Energy bounds for the spin-½ XXZ chain with bronze-mean bonds

An infinite chain has spins Sₙ of length ½ (ħ = 1). A bond of type A adds SˣₙSˣₙ₊₁ + SʸₙSʸₙ₊₁ + 2 SᶻₙSᶻₙ₊₁ to H, and one of type B adds 0.25 (SˣₙSˣₙ₊₁ + SʸₙSʸₙ₊₁) + 0.5 SᶻₙSᶻₙ₊₁. The letters are those of the infinite word that A → AAAB, B → A generates. Bound the ground-state energy per site, e.

Bounds are rounded outwards (lower ones down, upper ones up). Gaps come from the printed bounds.

The word begins AAABAAABAAABAAAABAAABAAA. The letter counts transform by [[3, 1], [1, 0]], with leading eigenvalue (3 + √13)/2, so A and B have frequencies (1 + √13)/6 and (5 − √13)/6. Counting longer words in the substituted ones gives theirs likewise. Share each term equally among the windows of three spins that hold it. H is the sum of the windows' operators, so e is at least the mean of their lowest levels.

bonds | frequency | operator | lowest level
AA | (−2 + √13)/3 | 0.5 (Sˣ₁Sˣ₂ + Sʸ₁Sʸ₂) + Sᶻ₁Sᶻ₂ + 0.5 (Sˣ₂Sˣ₃ + Sʸ₂Sʸ₃) + Sᶻ₂Sᶻ₃ | −(1 + √3)/4 ≈ −0.6830
AB | (5 − √13)/6 | 0.5 (Sˣ₁Sˣ₂ + Sʸ₁Sʸ₂) + Sᶻ₁Sᶻ₂ + 0.125 (Sˣ₂Sˣ₃ + Sʸ₂Sʸ₃) + 0.25 Sᶻ₂Sᶻ₃ | −(5 + √129)/32 ≈ −0.5112
BA | (5 − √13)/6 | 0.125 (Sˣ₁Sˣ₂ + Sʸ₁Sʸ₂) + 0.25 Sᶻ₁Sᶻ₂ + 0.5 (Sˣ₂Sˣ₃ + Sʸ₂Sʸ₃) + Sᶻ₂Sᶻ₃ | −(5 + √129)/32 ≈ −0.5112

So e ≥ −0.6032.

On four spins equal shares give −0.6164. Shares may depend on the word, if they still add up along the chain. These optimized and rounded ones do better:

bonds | frequency | operator | lowest level
AAA | (−3 + √13)/2 | 0.3 (Sˣ₁Sˣ₂ + Sʸ₁Sʸ₂) + 0.6 Sᶻ₁Sᶻ₂ + 0.4 (Sˣ₂Sˣ₃ + Sʸ₂Sʸ₃) + 0.8 Sᶻ₂Sᶻ₃ + 0.3 (Sˣ₃Sˣ₄ + Sʸ₃Sʸ₄) + 0.6 Sᶻ₃Sᶻ₄ | −0.7
AAB | (5 − √13)/6 | 0.3 (Sˣ₁Sˣ₂ + Sʸ₁Sʸ₂) + 0.6 Sᶻ₁Sᶻ₂ + 0.6 (Sˣ₂Sˣ₃ + Sʸ₂Sʸ₃) + 1.1 Sᶻ₂Sᶻ₃ + 0.05 (Sˣ₃Sˣ₄ + Sʸ₃Sʸ₄) + 0.1 Sᶻ₃Sᶻ₄ | −0.6533
ABA | (5 − √13)/6 | 0.1 (Sˣ₁Sˣ₂ + Sʸ₁Sʸ₂) + 0.3 Sᶻ₁Sᶻ₂ + 0.2 (Sˣ₂Sˣ₃ + Sʸ₂Sʸ₃) + 0.3 Sᶻ₂Sᶻ₃ + 0.1 (Sˣ₃Sˣ₄ + Sʸ₃Sʸ₄) + 0.3 Sᶻ₃Sᶻ₄ | −0.2969
BAA | (5 − √13)/6 | 0.1 Sᶻ₁Sᶻ₂ + 0.6 (Sˣ₂Sˣ₃ + Sʸ₂Sʸ₃) + 1.1 Sᶻ₂Sᶻ₃ + 0.3 (Sˣ₃Sˣ₄ + Sʸ₃Sʸ₄) + 0.6 Sᶻ₃Sᶻ₄ | −0.6453

So e ≥ −0.5828.

On five spins equal shares give −0.58101. These optimized and rounded ones do better:

bonds | frequency | operator | lowest level
AAAA | (−7 + 2√13)/3 | 0.24 (Sˣ₁Sˣ₂ + Sʸ₁Sʸ₂) + 0.24 Sᶻ₁Sᶻ₂ + 0.26 (Sˣ₂Sˣ₃ + Sʸ₂Sʸ₃) + 0.76 Sᶻ₂Sᶻ₃ + 0.26 (Sˣ₃Sˣ₄ + Sʸ₃Sʸ₄) + 0.76 Sᶻ₃Sᶻ₄ + 0.24 (Sˣ₄Sˣ₅ + Sʸ₄Sʸ₅) + 0.24 Sᶻ₄Sᶻ₅ | −0.6445
AAAB | (5 − √13)/6 | 0.24 (Sˣ₁Sˣ₂ + Sʸ₁Sʸ₂) + 0.24 Sᶻ₁Sᶻ₂ + 0.5 (Sˣ₂Sˣ₃ + Sʸ₂Sʸ₃) + Sᶻ₂Sᶻ₃ + 0.76 (Sˣ₃Sˣ₄ + Sʸ₃Sʸ₄) + 1.76 Sᶻ₃Sᶻ₄ + 0.13 (Sˣ₄Sˣ₅ + Sʸ₄Sʸ₅) + 0.24 Sᶻ₄Sᶻ₅ | −1.1066
AABA | (5 − √13)/6 | 0.02 Sᶻ₃Sᶻ₄ | −0.005
ABAA | (5 − √13)/6 | 0 | 0
BAAA | (5 − √13)/6 | 0.12 (Sˣ₁Sˣ₂ + Sʸ₁Sʸ₂) + 0.24 Sᶻ₁Sᶻ₂ + 0.76 (Sˣ₂Sˣ₃ + Sʸ₂Sʸ₃) + 1.76 Sᶻ₂Sᶻ₃ + 0.5 (Sˣ₃Sˣ₄ + Sʸ₃Sʸ₄) + Sᶻ₃Sᶻ₄ + 0.24 (Sˣ₄Sˣ₅ + Sʸ₄Sʸ₅) + 0.24 Sᶻ₄Sᶻ₅ | −1.1060

So e ≥ −0.5608.

From above, cut the chain into blocks in symmetrized ground states, so that cut bonds average to zero. For example, open blocks have ground energies −1.000 for A, −0.250 for B, −2.186 for AAA, −1.549 for AAB and −2.011 for ABA. Optimized cuts give e ≤ −0.464 for blocks of up to 2 spins, −0.520 for 4, −0.540 for 6, −0.5411 for 8, −0.5421 for 10, −0.5422 for 12 and −0.5428 for 14. With up to six, the main blocks are AAA (65% of the spins) and AAAA (35%). After 6 substitutions A and B become blocks of 1549 and 469 spins that tile the chain with the frequencies of A and B. On them, matrix-product states of bond dimension 16 have energies of at most −843.01 and −255.36, so the mean energy over the mean length gives e ≤ −0.5442.

In the optimized lower bounds below, each window may pass to the next any operator on their common spins, which can beat the shares printed above. A gap is the distance to −0.5442, as a fraction of |e| ≈ 0.5442.

spins | words | equal shares | gap | optimized | gap | time
3 | 3 | −0.6032 | 11% | −0.6032 | 11% | 0.1 s
4 | 4 | −0.6164 | 13% | −0.5823 | 7.0% | 0.2 s
5 | 5 | −0.58101 | 6.8% | −0.560 | 2.9% | 0.4 s
6 | 6 | −0.584 | 7.3% | −0.5543 | 1.9% | 1 s
7 | 7 | −0.571 | 4.9% | −0.5505 | 1.2% | 6 s

Hence −0.5505 ≤ e ≤ −0.5442. The lower bound comes from the optimized windows of seven spins in this table, by a separate certificate that is not printed.